Raising a lower bound a few operators at a time: 8 electrons in 6 orbitals of dimethyl peroxide with its O2–O3 bond stretched to 2.45 Å

Dimethyl peroxide (C₂H₆O₂, SMILES COOC, with its heavy atoms numbered from the left), with its O2–O3 bond stretched from 1.42 to 2.45 Å. Bond lengths in Å: O3–C4 1.40. We keep 8 electrons in 6 localized RHF/6-31G orbitals, and freeze the other 26. Filled in the mean field: 1 = σ(O3–C4), 2 = σ(O2–O3), 3 = p(O2), 4 = p(O3). Empty: 5 = σ*(O2–O3), 6 = σ*(O3–C4).

Let a_p and b_p remove an up and a down electron from orbital p, and E_pq = a_p†a_q + b_p†b_q. Then H = Σ h_pq E_pq + ½ Σ (pq|rs) (E_pq E_rs − δ_qr E_ps) is defined by these rounded integrals, with h_pq = h_qp and (pq|rs) = (qp|rs) = (rs|pq). Any others are set to zero. That can drop small repulsion integrals, apart from their mean field, which we add to h. With that and the rounding, this H is only a model of the active space. Energies are in millihartree.
h11 = −4213, h22 = −3404, h33 = −2990, h44 = −3835, h55 = −3408, h66 = −2818, h12 = −36, h13 = −1, h14 = −1, h15 = 36, h16 = −633, h23 = −1, h24 = 1, h25 = 382, h26 = 19, h34 = 3, h56 = 5
(11|11) = 811, (11|22) = 411, (11|33) = 196, (11|44) = 647, (11|55) = 430, (11|66) = 682, (22|22) = 478, (22|33) = 445, (22|44) = 445, (22|55) = 492, (22|66) = 357, (33|33) = 788, (33|44) = 207, (33|55) = 468, (33|66) = 184, (44|44) = 788, (44|55) = 468, (44|66) = 547, (55|55) = 522, (55|66) = 377, (66|66) = 647
(12|12) = 26, (14|14) = 56, (15|15) = 25, (16|16) = 180, (23|23) = 18, (24|24) = 18, (25|25) = 244, (26|26) = 12, (35|35) = 20, (45|45) = 20, (46|46) = 25, (56|56) = 15
(11|12) = −6, (11|13) = −3, (11|15) = −4, (11|16) = 106, (11|25) = −203, (11|26) = 10, (11|56) = 9, (22|12) = 13, (22|15) = −8, (22|16) = 89, (22|26) = −6, (33|12) = 13, (33|15) = −3, (33|16) = 16, (33|25) = 230, (33|26) = −8, (33|56) = −5, (44|15) = −4, (44|16) = 181, (44|25) = −230, (44|26) = −4, (44|56) = 14, (55|12) = 10, (55|15) = −6, (55|16) = 100, (55|26) = −6, (55|56) = 4, (66|12) = −11, (66|16) = 29, (66|25) = −164, (66|26) = 11, (66|56) = 9
(12|15) = −24, (12|16) = 9, (12|25) = 3, (12|26) = 12, (12|56) = −17, (14|45) = −3, (14|46) = 31, (15|16) = −3, (15|25) = 3, (15|26) = −14, (15|56) = 17, (16|25) = −77, (16|26) = −10, (16|56) = 5, (23|35) = 19, (24|45) = −19, (25|56) = −9, (26|56) = −12

E₀ is the lowest energy of this finite-basis H for 8 electrons with total spin 0. ⟨H⟩ is linear in the moments γ_pq = ⟨E_pq⟩ and Γ(pq|rs) = ⟨E_pq E_rs⟩ − δ_qr γ_ps, the spin-free one- and two-electron reduced density matrices (RDMs). As H is real, we can take the state to be real, with γ_pq = γ_qp and Γ(pq|rs) = Γ(rs|pq) = Γ(qp|sr). Minimizing ⟨H⟩ over all values of the moments that meet a chosen set of necessary conditions is a semidefinite program, and gives a lower bound (the variational 2-RDM method, or bootstrap).

Our operators are the excitations E_pq, the triplet excitations M_pq = √6 b_p†a_q, the singlet pairs S_pq = b_q a_p + b_p a_q, the triplet pairs T_pq = √6 a_q a_p, the hole pairs S† and T†, and c_p = √2 a_p and c†. The square roots only clear fractions. Averaging a state over all directions of its spin leaves γ and Γ unchanged, so we always do so, for trial states too. Then γ and Γ determine the averages of our operators' products. Normal ordering gives
⟨E_pq†E_rs⟩ = δ_pr γ_qs + Γ(qp|rs)
⟨T_pq†T_rs⟩ = Γ(pr|qs) − Γ(ps|qr)
For holes, add 2δ_pq w_rs + 2δ_rs w_pq − δ_ps w_rq − δ_rq w_ps to each Γ(pq|rs), where w = δ − γ.

The N-representability conditions that we impose are:
- Sum rules, two for the number of electrons and one for the total spin: Σ γ_pp = 8, Σ_r Γ(pq|rr) = 7γ_pq and Σ_r Γ(pr|rq) = −2γ_pq.
- Box bounds: 0 ≤ γ_pp ≤ 2, 0 ≤ Γ(pp|qq) ≤ 4, and any other γ is within ±1 and Γ within ±2.
- ⟨A†A⟩ ≥ 0 for each single operator A above.
- The square O†O has ⟨O†O⟩ ≥ 0 for every real combination O of the operators in a chosen basis, so that their moment matrix ⟨A†B⟩ is positive semidefinite. It has a block for each type of operator, and the constant 1 counts as type E. Complete blocks give the P (S, T), Q (S†, T†) and G (E, M) conditions.

This H is small enough to diagonalize, so we do that first. To make a trial state, we take the main kets of the exact lowest state, and optimize and round their amplitudes. This trial state, which we don't normalize, gives an upper bound. In its kets, pq creates the singlet pair a_p†b_q† + a_q†b_p†, and pp creates a_p†b_p†.
ψ = 100|11 22 33 44⟩ − 57|11 33 44 55⟩ − 9|22 33 44 66⟩ + 5|33 44 55 66⟩ + 3|11 33 44 56⟩ − 3|12 33 44 56⟩
Its energy is U ≈ −17009.713, and its correlation energy, counted from its first ket, is 159. The orbitals hold 1.98, 1.51, 2.00, 2.00, 0.49 and 0.02 electrons. By the gap we mean U minus the lower bound, and by a gain or loss a rise or fall of the lower bound. We also solve with complete blocks beforehand, and use that bound and E₀ to judge our progress and decide when to stop.

We start from 93 operators, and add 6 by a quick search that, after each solve, takes the candidate with the highest estimated gain per operator. That gives this basis:
Complete blocks: M, S, S†, T
Block E: E16, E33, E44, E52
Block T†: T23†, T35†
The bound is then −17122.9.

At each step we look for single operators or small groups that would rule out the current minimizer, and shortlist them, mainly by cheap estimates that use ψ. We try each candidate by solving again, and keep the one that raises the bound most per operator. Those that we show or work through are picked afterwards: the winner, and a sample that favours large gains and violations. Choices are made before rounding, and ties or very near ties are broken arbitrarily. Gains, losses and computed bounds follow from the rounded gaps, so a very small gain or loss shows as zero. Moments, matrix entries, weights and other diagnostics are each rounded from unrounded values, so they can disagree in the last digits, or show as zero when small. Numbers are computed in floating point unless they are called proved. Proved bounds are rounded outwards, and the windows between them come from the printed numbers, as do percentages. By the minimizer we mean the optimal moments, taken near their analytic centre if they aren't unique.

The dual solution is a certificate: it writes ⟨H⟩ as the bound plus nonnegative terms, such as weighted squares. A term's slack is its value in ψ, so the slacks add up to the gap and show where the bound, or ψ, falls short. In a tight certificate, an operator's square can therefore have a large weight only if the operator nearly annihilates ψ. A certificate's split into squares isn't unique, so squares that we quote in different places can come from different splits.

Step 1. The gap is 113.2. We try 28 candidates.
Terms with most slack, taking at most one from each block: the square of E16 − 0.56 E33 + 0.49 E44 − 0.49 E52 with weight 133 has 47; the square of M56 + 0.45 M21 + 0.42 M26 − 0.16 M66 + … with weight 58 has 20; the square of S11† − 0.87 S16† + 0.32 S66† − 0.26 S12† + … with weight 75 has 17.
As a check, we then solve for each operator not yet in block E, with these gains: the constant → 0.1; E11 → 6.3; E12 → 5.4; E13 → 0.0; E14 → 0.0; E15 → 0.3; E21 → 2.8; E22 → 0.0; E23 → 0.0; E24 → 0.0; E25 → 77.6; E26 → 1.1; E31 → 0.0; E32 → 0.0; E34 → 0.0; E35 → 0.0; E36 → 0.0; E41 → 0.0; E42 → 0.0; E43 → 0.0; E45 → 0.0; E46 → 0.0; E51 → 0.8; E53 → 0.0; E54 → 0.0; E55 → 0.0; E56 → 1.0; E61 → 18.6; E62 → 0.0; E63 → 0.0; E64 → 0.0; E65 → 1.2; E66 → 5.0.
The best of these is also the best of our candidates. We keep E25, which moves an electron from σ*(O2–O3) to σ(O2–O3). To see why E25 and E52 go together, note that E25|11 33 44 55⟩ = E52|11 22 33 44⟩. These kets have amplitudes −57 and 100 in ψ, so they cancel in E25 + 0.57 E52. Its square averages to 0.0031 in ψ, against 0.49 for E25 alone. The new certificate has E25 in the square of E16 − 0.65 E25 − 0.61 E33 − 0.51 E52 + …, with weight 107, and its cross terms with E25 supply −140 of the coefficient −154 of Γ(16|52) in ⟨H⟩.

Step 2. The gap is 35.6. We try 29 candidates, and show 12.
Terms with most slack: the square of S11† + 0.21 S66† + 0.19 S44† − 0.15 S16† + … with weight 154 has 9; the square of M11 − 0.73 M66 − 0.55 M25 − 0.34 M16 + … with weight 49 has 5; the square of E16 − 0.65 E25 − 0.61 E33 + 0.57 E44 + … with weight 107 has 5.
(a) The minimizer has Γ(12|44) = 0.26 (−0.01 in ψ; coefficient 0 in ⟨H⟩) and Γ(14|42) = −0.23 (0.00 in ψ; coefficient 0 in ⟨H⟩). For A = T14† and B = T24†,
⟨A†A⟩ = 6 − 3γ11 − 3γ44 + Γ(11|44) − Γ(14|41) = 0
⟨A†B⟩ = −3γ12 + Γ(12|44) − Γ(14|42) = 0.41, ⟨B†B⟩ = 6 − 3γ22 − 3γ44 + Γ(22|44) − Γ(24|42) = 0.02
So O = A − B has ⟨O†O⟩ = −0.80, against 0 in ψ.
Adding T14† and T24† gains 2.9, and separately they gain 0.0 and 0.1.
(b) The minimizer has Γ(22|33) = 2.72 (3.01 in ψ) and Γ(11|33) = 3.57 (3.96 in ψ). For A = T23† and B = T13†,
⟨A†A⟩ = 6 − 3γ22 − 3γ33 + Γ(22|33) − Γ(23|32) = 0
⟨A†B⟩ = −3γ12 + Γ(12|33) − Γ(13|32) = −0.26, ⟨B†B⟩ = 6 − 3γ11 − 3γ33 + Γ(11|33) − Γ(13|31) = 0.20
So O = A + 0.7B has ⟨O†O⟩ = −0.27, against 0 in ψ.
Adding T13† gains 1.2.
(c) The minimizer has Γ(25|33) = −0.18 (0.00 in ψ; coefficient 460 in ⟨H⟩) and Γ(33|33) = 1.61 (2.00 in ψ). For A = E25, B = E33, C = E11 and D = E52,
⟨A†A⟩ = γ55 + Γ(25|52) = 0.46
⟨A†B⟩ = Γ(25|33) = −0.18, ⟨B†B⟩ = γ33 + Γ(33|33) = 3.41
⟨A†C⟩ = Γ(11|25) = 0.06, ⟨B†C⟩ = Γ(11|33) = 3.57, ⟨C†C⟩ = γ11 + Γ(11|11) = 3.79
⟨A†D⟩ = Γ(25|25) = −0.65, ⟨B†D⟩ = Γ(25|33) = −0.18, ⟨C†D⟩ = Γ(11|25) = 0.06, ⟨D†D⟩ = γ22 + Γ(25|52) = 1.27
So O = A + B − 0.9C + 0.6D has ⟨O†O⟩ = −0.56, against 0.079 in ψ.
Adding E11 gains 14.5.
Gains from other candidates: E12 → 4.4; E15 → 1.8; E21 → 3.3; E51 → 1.5; E61 → 9.4; T14† and T45† → 2.5; T25† → 0.0; T36† → 1.7; T46† → 0.0.
We keep E11, which counts the electrons in σ(O3–C4).

Step 3. The gap is 21.12. We try 26 candidates, and show 9.
(a) The minimizer has γ22 = 1.59 (1.51 in ψ) and Γ(12|33) = −0.12 (−0.01 in ψ; coefficient 26 in ⟨H⟩). For A = T23† and B = T13†,
⟨A†A⟩ = 6 − 3γ22 − 3γ33 + Γ(22|33) − Γ(23|32) = 0
⟨A†B⟩ = −3γ12 + Γ(12|33) − Γ(13|32) = −0.19, ⟨B†B⟩ = 6 − 3γ11 − 3γ33 + Γ(11|33) − Γ(13|31) = 0.03
So O = A + 0.9B has ⟨O†O⟩ = −0.32, against 0 in ψ.
Adding T13† gains 1.30.
(b) The minimizer has Γ(16|25) = 0.23 (0.05 in ψ; coefficient −154 in ⟨H⟩), Γ(16|16) = −0.286 (−0.18 in ψ; coefficient 180 in ⟨H⟩), γ11 = 1.95, γ22 = 1.59, γ66 = 0.062, Γ(16|52) = −0.12, Γ(16|61) = −0.012 and Γ(25|52) = −0.13. For O = E16 + 0.14 E61 − 0.1 E52,
⟨O†O⟩ = [γ66 + Γ(16|61)] + 0.0196[γ11 + Γ(16|61)] + 0.01[γ22 + Γ(25|52)] + 0.28Γ(16|16) − 0.2Γ(16|25) − 0.028Γ(16|52) = 0.050 + 0.038 + 0.015 − 0.080 − 0.046 + 0.003 = −0.020, against 0.013 in ψ.
Adding E61 gains 6.25.
(c) The minimizer has Γ(44|44) = 1.84 (2.00 in ψ) and Γ(33|33) = 1.87 (2.00 in ψ). For A = E33, B = E44 and C = E21,
⟨A†A⟩ = γ33 + Γ(33|33) = 3.803
⟨A†B⟩ = Γ(33|44) = 3.7309, ⟨B†B⟩ = γ44 + Γ(44|44) = 3.762
⟨A†C⟩ = Γ(12|33) = −0.123, ⟨B†C⟩ = Γ(12|44) = 0.092, ⟨C†C⟩ = γ11 + Γ(12|21) = 0.405
So O = A − B + 0.5C has ⟨O†O⟩ = −0.011, against 0.12 in ψ.
Adding E21 gains 1.69.
Gains from other candidates: E12 → 2.04; E56 → 0.07; T14† → 0.01; T14† and T24† → 1.78; T25† → 0.00; T45† → 0.01.
We keep E61, which moves an electron from σ(O3–C4) to σ*(O3–C4). Note that E16|22 33 44 66⟩ = E61|11 22 33 44⟩. These kets have amplitudes −9 and 100 in ψ, so they cancel in E16 + 0.09 E61. Its square averages to 0.0014 in ψ, against 0.017 for E16 alone. The new certificate has E61 in the square of E16 − 0.43 E33 − 0.39 E25 + 0.14 E61 + …, with weight 195, and its cross terms with E61 supply 55 of the coefficient 180 of Γ(16|16) in ⟨H⟩.

In tables, O combines the new operators, and perhaps some already in the basis, so that its square has a negative average at the minimizer.

Step 4. The gap is 14.87. We try 29 candidates, and show 9.
The minimizer has Γ(23|54) = 0.20 (0.00 in ψ; coefficient 0 in ⟨H⟩) and Γ(24|53) = −0.20 (0.00 in ψ; coefficient 0 in ⟨H⟩). For A = T25† and B = T34†,
⟨A†A⟩ = 6 − 3γ22 − 3γ55 + Γ(22|55) − Γ(25|52) = 0
⟨A†B⟩ = Γ(23|54) − Γ(24|53) = 0.41, ⟨B†B⟩ = 6 − 3γ33 − 3γ44 + Γ(33|44) − Γ(34|43) = 0
So O = A − B has ⟨O†O⟩ = −0.82, against 0.008 in ψ.
Adding T25† and T34† gains 0.02, and separately they gain 0.00 and 0.00.
Other candidates:
add | O | ⟨O†O⟩ | in ψ | gain
E12 | E12 + 0.7 E33 − 0.7 E44 | −0.20 | 0.017 | 2.14
E21 | E33 − E44 + 0.7 E25 + 0.5 E21 + 0.4 E52 | −0.084 | 0.12 | 1.81
E26 | E16 + 0.7 E26 + 0.2 E25 + 0.1 E61 | −0.011 | 0.0092 | 0.48
E66 | E33 + 0.6 E25 − 0.57 E11 − 0.5 E66 − 0.4 E44 + 0.36 E52 | −0.015 | 0.0058 | 0.96
T12†, T25† | T25† + 0.9 T12† | −0.18 | 0.017 | 0.56
T13† | T23† + 0.9 T13† | −0.34 | 0 | 1.47
T14† | T35† − 0.9 T14† | −0.077 | 0 | 0.02
T24† | T23† − 0.5 T24† | −0.010 | 0 | 0.00
We keep E12, which moves an electron from σ(O2–O3) to σ(O3–C4). Since E12 puts an electron into the nearly full σ(O3–C4), it nearly annihilates ψ, and its square averages to only 0.017 there. The new certificate has E12 in the square of E16 − 0.71 E33 − 0.67 E25 − 0.08 E12 + …, with weight 149, and its cross terms with E12 supply 17 of the coefficient 26 of Γ(12|33) in ⟨H⟩.

Step 5. The gap is 12.73. We try 30 candidates, and show 10.
Slack in each block or other part of the certificate, leaving out any that rounds to zero: single operators 0.9, E 2.3, M 4.4, S 0.8, S† 4.2, T 0.1.
Terms with most slack: the square of M56 + 0.82 M26 + 0.12 M55 − 0.11 M33 + … with weight 57 has 2.8; the square of S12† − 0.7 S15† − 0.47 S11† + 0.38 S16† + … with weight 87 has 2.1; the square of E16 − 0.39 E33 − 0.37 E25 + 0.31 E44 + … with weight 225 has 1.4.
The minimizer has γ22 = 1.532 (1.506 in ψ). For A = T23† and B = T24†,
⟨A†A⟩ = 6 − 3γ22 − 3γ33 + Γ(22|33) − Γ(23|32) = 0
⟨A†B⟩ = −3γ34 + Γ(22|34) − Γ(23|42) = −0.019, ⟨B†B⟩ = 6 − 3γ22 − 3γ44 + Γ(22|44) − Γ(24|42) = 0.010
So O = A + 0.8B has ⟨O†O⟩ = −0.024, against 0 in ψ.
Adding T24† gains 0.00.
Other candidates:
add | O | ⟨O†O⟩ | in ψ | gain
1 | E16 + 0.27 E44 + 0.12 E61 − 0.07 E52 − 0.5 | −0.0029 | 0.0061 | 0.92
E22 | E16 − 0.11 E22 + 0.1 E44 + 0.1 E61 − 0.07 E52 | −0.0079 | 0.013 | 0.78
E46 | E46 − 0.4 E25 − 0.26 E33 + 0.25 E11 − 0.24 E52 | −0.0041 | 0.0035 | 0.00
E56 | E33 + 0.8 E25 − 0.7 E56 − 0.6 E44 + 0.5 E52 − 0.4 E11 | −0.015 | 0.020 | 0.39
E66 | E33 − 0.62 E11 + 0.6 E25 − 0.5 E66 − 0.36 E44 + 0.36 E52 | −0.014 | 0.0042 | 0.97
T13†, T25†, T34† | T25† − 0.9 T34† + 0.4 T13† | −0.38 | 0.008 | 0.18
T25†, T34† | T25† − T34† | −0.35 | 0.008 | 0.00
T34† | T23† − T34† | −0.017 | 0 | 0.00
T36† | T35† − 0.3 T36† | −0.011 | 0 | 0.24
We keep E66, which counts the electrons in σ*(O3–C4). The sum E11 + E66 counts the electrons in σ(O3–C4) and σ*(O3–C4) together, and that number fluctuates much less than its parts: its variance is 0.0013 in ψ, against 0.035 for E66 alone. The new certificate has E66 in the square of E33 + 0.85 E25 − 0.51 E11 + 0.45 E52 − 0.33 E66 + …, with weight 93, and its cross terms with E66 supply −79 of the coefficient −328 of Γ(25|66) in ⟨H⟩.

Step 6. The gap is 11.76. We try 29 candidates, and show 10.
(a) The minimizer has γ66 = 0.0396 (0.020 in ψ), Γ(11|44) = 3.874 (3.96 in ψ), γ11 = 1.9668, γ44 = 1.9671, Γ(11|11) = 1.960, Γ(11|66) = 0.0138, Γ(44|44) = 1.936, Γ(44|66) = 0.048 and Γ(66|66) = 0.029. For O = E66 + 0.87 E11 + 0.46 E44 − 2.6,
⟨O†O⟩ = [γ66 + Γ(66|66)] + 0.7569[γ11 + Γ(11|11)] + 0.2116[γ44 + Γ(44|44)] + 6.76 + 1.74Γ(11|66) + 0.92Γ(44|66) − 5.2γ66 + 0.8004Γ(11|44) − 4.524γ11 − 2.392γ44 = 10.6267 (diagonal) − 10.6401 (cross terms) = −0.0134, against 0.0060 in ψ.
Adding the constant gains 3.83.
(b) The minimizer has γ22 = 1.536 (1.506 in ψ) and Γ(11|44) = 3.87 (3.96 in ψ). For A = T23† and B = T14†,
⟨A†A⟩ = 6 − 3γ22 − 3γ33 + Γ(22|33) − Γ(23|32) = 0
⟨A†B⟩ = Γ(12|43) − Γ(13|42) = −0.033, ⟨B†B⟩ = 6 − 3γ11 − 3γ44 + Γ(11|44) − Γ(14|41) = 0.012
So O = A + 0.8B has ⟨O†O⟩ = −0.045, against 0 in ψ.
Adding T14† gains 0.00.
Gains from other candidates: E15 → 0.15; E15, E22 and E55 → 4.29; E22 → 0.55; E22 and E55 → 4.18; T13† → 0.11; T24† → 0.00; T25† and T34† → 0.01; T36† → 0.35.
We keep the constant.

Step 7. The gap is 7.93. We try 29 candidates, and show 7.
Terms with most slack: the square of S16† + 0.99 S12† − 0.38 S15† − 0.17 S11† + … with weight 77 has 1.3; the square of M16 + 0.29 M12 + 0.18 M66 + 0.17 M26 + … with weight 94 has 0.9; the square of E16 − 0.59 E25 + 0.53 E44 − 0.73 + … with weight 234 has 0.8.
add | O | ⟨O†O⟩ | in ψ | gain
E32 | E25 + 0.75 E33 − 0.75 E44 + 0.6 E32 + 0.55 E52 + 0.3 E16 | −0.0023 | 0.0030 | 0.00
E56 | E56 − 0.8 E25 − 0.7 E33 + 0.7 E44 − 0.4 E52 | −0.023 | 0.027 | 0.53
E65 | E12 + 0.4 E25 + 0.2 E52 − 0.2 E65 | −0.0082 | 0.015 | 1.35
T13†, T25† | T13† + T25† | −0.078 | 0.0081 | 0.00
T13†, T25†, T34† | T25† + 0.8 T13† − 0.7 T34† | −0.11 | 0.008 | 0.00
T25† | T35† + 0.8 T25† | −0.018 | 0.0052 | 0.00
T36† | T23† + 0.8 T36† | −0.023 | 0 | 0.23
We keep E65, which moves an electron from σ*(O2–O3) to σ*(O3–C4).

Step 8. The gap is 6.58. We try 27 candidates, and show 6.
add | O | ⟨O†O⟩ | in ψ | gain
E22 | E16 + 0.1 E11 − 0.1 E22 + 0.1 E61 | −0.0079 | 0.012 | 0.67
E26 | E25 − 0.8 E26 + 0.7 E33 − 0.7 E44 + 0.6 E52 | −0.0068 | 0.0065 | 0.07
E55 | E16 + 0.1 E55 + 0.1 E61 | −0.0075 | 0.011 | 0.67
T14†, T25† | T25† − 0.9 T14† | −0.031 | 0.0081 | 0.00
T25†, T34† | T25† − T34† | −0.17 | 0.008 | 0.01
T36† | T35† − T36† | −0.024 | 0 | 0.04
We keep E22, which counts the electrons in σ(O2–O3).

Step 9. The gap is 5.91. We try 30 candidates, and show 6.
Slack by part: single operators 0.1, E 1.9, M 1.6, S 0.6, S† 1.7.
Terms with most slack: the square of M66 + 0.93 M16 + 0.77 M11 + 0.23 M33 + … with weight 84 has 0.9; the square of S44† + 0.83 S11† + 0.56 S33† + 0.29 S12† + … with weight 35 has 0.9; the square of E16 − 0.57 E25 + 0.52 E11 − 1.1 + … with weight 229 has 0.8.
add | O | ⟨O†O⟩ | in ψ | gain
E21, E56 | E56 − 0.2 E21 | −0.0068 | 0.016 | 0.53
E56 | E12 − 0.5 E56 − 0.2 E65 | −0.0027 | 0.019 | 0.20
E62 | E25 + 0.59 E33 − 0.58 E44 + 0.54 E52 + 0.3 E16 − 0.04 E62 | −0.0020 | 0.0027 | 0.23
T13† | T35† + 0.4 T13† | −0.0025 | 0 | 0.01
T14†, T25†, T34† | T25† − 0.9 T34† − 0.5 T14† | −0.18 | 0.008 | 0.00
T36† | T23† + T36† | −0.015 | 0 | 0.01
We keep E21 and E56.

Step 10. The gap is 5.38. We try 27 candidates, and show 9.
add | O | ⟨O†O⟩ | in ψ | gain
E13 | E25 + 0.66 E33 − 0.66 E44 + 0.56 E52 − 0.17 E13 − 0.03 E61 | −0.00021 | 0.0037 | 0.00
E26 | E56 − 0.5 E26 − 0.2 E21 − 0.07 E22 + 0.06 E44 | −0.0037 | 0.016 | 0.20
E31 | E25 − 0.7 E31 + 0.66 E33 − 0.66 E44 + 0.56 E52 − 0.03 E61 | −0.0030 | 0.0032 | 0.00
E32 | E12 + 0.5 E32 − 0.17 E65 − 0.06 E21 | −0.0011 | 0.013 | 0.00
E36 | E36 + 0.5 E25 + 0.3 E52 | −0.0028 | 0.0011 | 0.00
E62 | E25 + 0.58 E33 − 0.58 E44 + 0.54 E52 + 0.3 E16 − 0.04 E62 | −0.0018 | 0.0023 | 0.24
T13†, T25† | T13† + 0.9 T25† | −0.055 | 0.0065 | 0.00
T25†, T34† | T25† − T34† | −0.16 | 0.008 | 0.00
T46† | T23† + 0.3 T46† | −0.0021 | 0 | 0.00
We keep E62, which moves an electron from σ(O2–O3) to σ*(O3–C4).

Step 11. The gap is 5.14. We try 28 candidates.
As a check, we then solve for each operator not yet in block E, with these gains: E13 → 0.01; E14 → 0.01; E15 → 0.04; E23 → 0.01; E24 → 0.01; E26 → 0.27; E31 → 0.01; E32 → 0.01; E34 → 0.01; E35 → 0.01; E36 → 0.01; E41 → 0.00; E42 → 0.00; E43 → 0.01; E45 → 0.01; E46 → 0.01; E51 → 0.05; E53 → 0.01; E54 → 0.01; E55 → 0.00; E63 → 0.01; E64 → 0.01.
And for each not yet in block T†: T12† → 0.01; T13† → 0.00; T14† → 0.01; T15† → 0.00; T16† → 0.00; T24† → 0.01; T25† → 0.01; T26† → 0.00; T34† → 0.00; T36† → 0.01; T45† → 0.01; T46† → 0.00; T56† → 0.00.
The best of these is also the best of our candidates. We keep E26, which moves an electron from σ*(O3–C4) to σ(O2–O3). Since E26 takes an electron from the nearly empty σ*(O3–C4), it nearly annihilates ψ, and its square averages to only 0.0064 there. The new certificate has E26 in the square of E16 + 0.46 E56 − 0.29 E26 − 0.26 + …, with weight 111.

With 12 operators added, the bound is −17014.58 and the gap is 4.87. We stop here, because little is left to gain in this way.

Gains from completing one block: E → 0.23; T† → 0.56.
Completing every block, which gives all of P, Q and G, would leave a gap of 4.19. Adding the T1 and T2 conditions as well, ⟨O†O + OO†⟩ ≥ 0 for every cubic O, would leave 1.326.

To see which of the first 10 choices still matter, we take each out of the final basis in turn:
operators | gain when added | loss if removed now
E25 | 77.6 | 50.9
E11 | 14.5 | 5.38
E61 | 6.25 | 7.31
E12 | 2.14 | 0.26
E66 | 0.97 | 4.65
1 | 3.83 | 2.83
E65 | 1.35 | 0.72
E22 | 0.67 | 0.52
E21, E56 | 0.53 | 0.64
E62 | 0.24 | 0.31

The sum-of-squares certificate for the conditions that we chose, rounded to rational numbers and verified in exact arithmetic, proves E₀ ≥ −17014.59. These are some of its main squares:
weight | operator | slack
406 | E16 − 0.17 E25 + 0.16 E44 − 0.16 E33 + … | 0.62
304 | E11 + 0.97 E66 + 0.38 E44 − 2.49 + … | 0.15
119 | M16 + 0.46 M66 + 0.37 M11 + 0.14 M33 + … | 0.39
113 | E25 + 0.64 E33 − 0.64 E44 + 0.56 E52 + … | 0.24
43 | S11† + 0.39 S16† − 0.18 S25† + 0.12 S22† + … | 0.12
43 | S66 + 0.22 S56 + 0.14 S16 − 0.12 S25 + … | 0.32
The sum E11 + E66 counts the electrons in σ(O3–C4) and σ*(O3–C4) together, and that number fluctuates much less than its parts: its variance is 0.0013 in ψ, against 0.034 for E11 alone.

With the trial state, we have proved −17014.59 ≤ E₀ ≤ −17009.71, a window of 4.88, or 3.1% of ψ's correlation energy. Our earlier diagonalization gave E₀ ≈ −17011.02, so the lower bound is off by 3.57 and the upper by 1.31.